Is there a gap in a qutrit chain with the moves 01 ↔ 02 ↔ 20, 11 ↔ 21 and 12 ↔ 22?

Each site of an infinite chain has the states |0⟩, |1⟩, |2⟩, and H = Σhᵢ, where hᵢ acts on 2 consecutive sites as P₁ + P₂ + P₃ + P₄, with orthogonal projectors on
P₁: |01⟩ − 3|02⟩ − |20⟩
P₂: 3|11⟩ − |21⟩
P₃: |12⟩ − |22⟩
P₄: |10⟩
Bound Δ, the infimum of the positive spectrum over all finite defects and domain walls between zero-energy states.

All bounds are rounded outwards (lower ones down, upper ones up). The percentage width comes from the printed bounds, as does the percentage after “at least”, which is rounded down.

The moves conserve the count N(1) + N(2). Up to period 3, the repeating pattern on which no term acts is 0.

Upper bounds. H maps a finite defect in such patterns only to other shapes and positions of it, and any positive level among these is at least Δ (z is the Bloch phase per step, tried at ±1). A search of hundreds of defects for low levels gave these examples:
- …000 1 000… and …000 2 000… form a closed class, which travels in steps of 1. On it 11H = [[12,−3−z], [−3−z⁻¹,10+3z+3z⁻¹]]. At z = −1 the lowest level is (8 − 2√5)/11 ≤ 0.3208.
- …000 11 000… reaches more than 1000 shapes. Keeping 3, 10, 40, 200, 1000 of them, always adding the narrowest neighbour (widths up to 3, 4, 11, 51, 251), and minimizing ⟨H²⟩/⟨H⟩, which ignores zero modes, gives Δ ≤ 1.36, 0.145, 0.1177, 0.1177, 0.1177, the last at z = 1.

On 3 sites, h₁+h₂ splits the strings on which it acts into connected classes:
001 002 010 020 200: [[1,−3,0,−1,0], [−3,9,0,3,0], [0,0,12,−3,−1], [−1,3,−3,10,3], [0,0,−1,3,1]]/11, characteristic polynomial x²(x − 1)(121x² − 242x + 101), eigenvalues 0 (×2), (11 − 2√5)/11, 1, (11 + 2√5)/11
the 10 strings connected to 011: eigenvalues 0, 0.0212, 0.102, 0.421, 0.805, …
100: 1
110 210: [[19,−3], [−3,11]]/10, eigenvalues 1, 2
111 121 211 221: [[18,−3,−3,0], [−3,6,0,−5], [−3,0,10,−3], [0,−5,−3,6]]/10, characteristic polynomial 500x⁴ − 2000x³ + 2500x² − 1000x + 9, eigenvalues 0.00921, 0.865, 1.14, 1.99
112 122 212 222: [[14,−5,−3,0], [−5,10,0,−5], [−3,0,6,−5], [0,−5,−5,10]]/10, characteristic polynomial 20x⁴ − 80x³ + 100x² − 40x + 1, eigenvalues 0.0268, 0.770, 1.23, 1.97

Lower bounds. Let εₘ be the least nonzero level of m consecutive terms with open ends. Terms more than 1 apart commute, so their products are ≥ 0, and ‖h‖ ≤ 1. Squaring the block and adding its translates, as Knabe did, then gives Δ ≥ (mεₘ − 1)/(m − 1), which no length below makes positive. More flexibly, a semidefinite program makes Σᵢⱼhᵢhⱼ/(m − |i − j|) − γΣhᵢ/m + Y⊗1 − 1⊗Y ≥ 0 on the block, where Y acts on the excited states of m − 1 terms, within each class of strings that they connect. Over all translates Y cancels and only distant products are missing, so H² ≥ γH and Δ ≥ γ.
m | largest matrix | εₘ ≥ | in the class of | unknowns in Y | γ | seconds
2 | 10 | 0.00921 | 111 | 4 | fails (≈ −0.98) | 0.04
3 | 28 | 0.0225 | 0111 | 75 | 0.0613 | 0.1
4 | 76 | 0.0224 | 00111 | 738 | 0.106 | 0.6
5 | 232 | 0.0225 | 000111 | 6607 | 0.1161 | 64

What mattered at m = 4. Each version of that inequality is limited by a worst block state (uncertified), whose products at distance 0, 1, … add up to about the best γ, in units of its energy. With Y = 0 it has 45, 52, 3, <1% of its energy on successive terms, whereas Y forces equal shares.
version | % of its energy in the leading parts of h | products by distance | γ
Y = 0 | P₁: 53, P₄: 44, P₃: 3 | 1.000, −1.339, 0.061, 0.001 | none
no products beyond distance 1 | P₁: 34, P₃: 33, P₂: 26, P₄: 7 | 1.0000, −0.9785 | 0.0215
full | P₁: 57, P₃: 26, P₄: 17, the rest: <1 | 1.000, −0.914, 0.020, 0.001 | 0.106

So 0.1161 ≤ Δ ≤ 0.1177, a width of 1.4% of the upper bound. The level ε₅ ≤ 0.0226, with 44, 52, 4, <1, ≈0% of its energy on successive terms, lies at least 80% below Δ: the ends put it inside the bulk gap.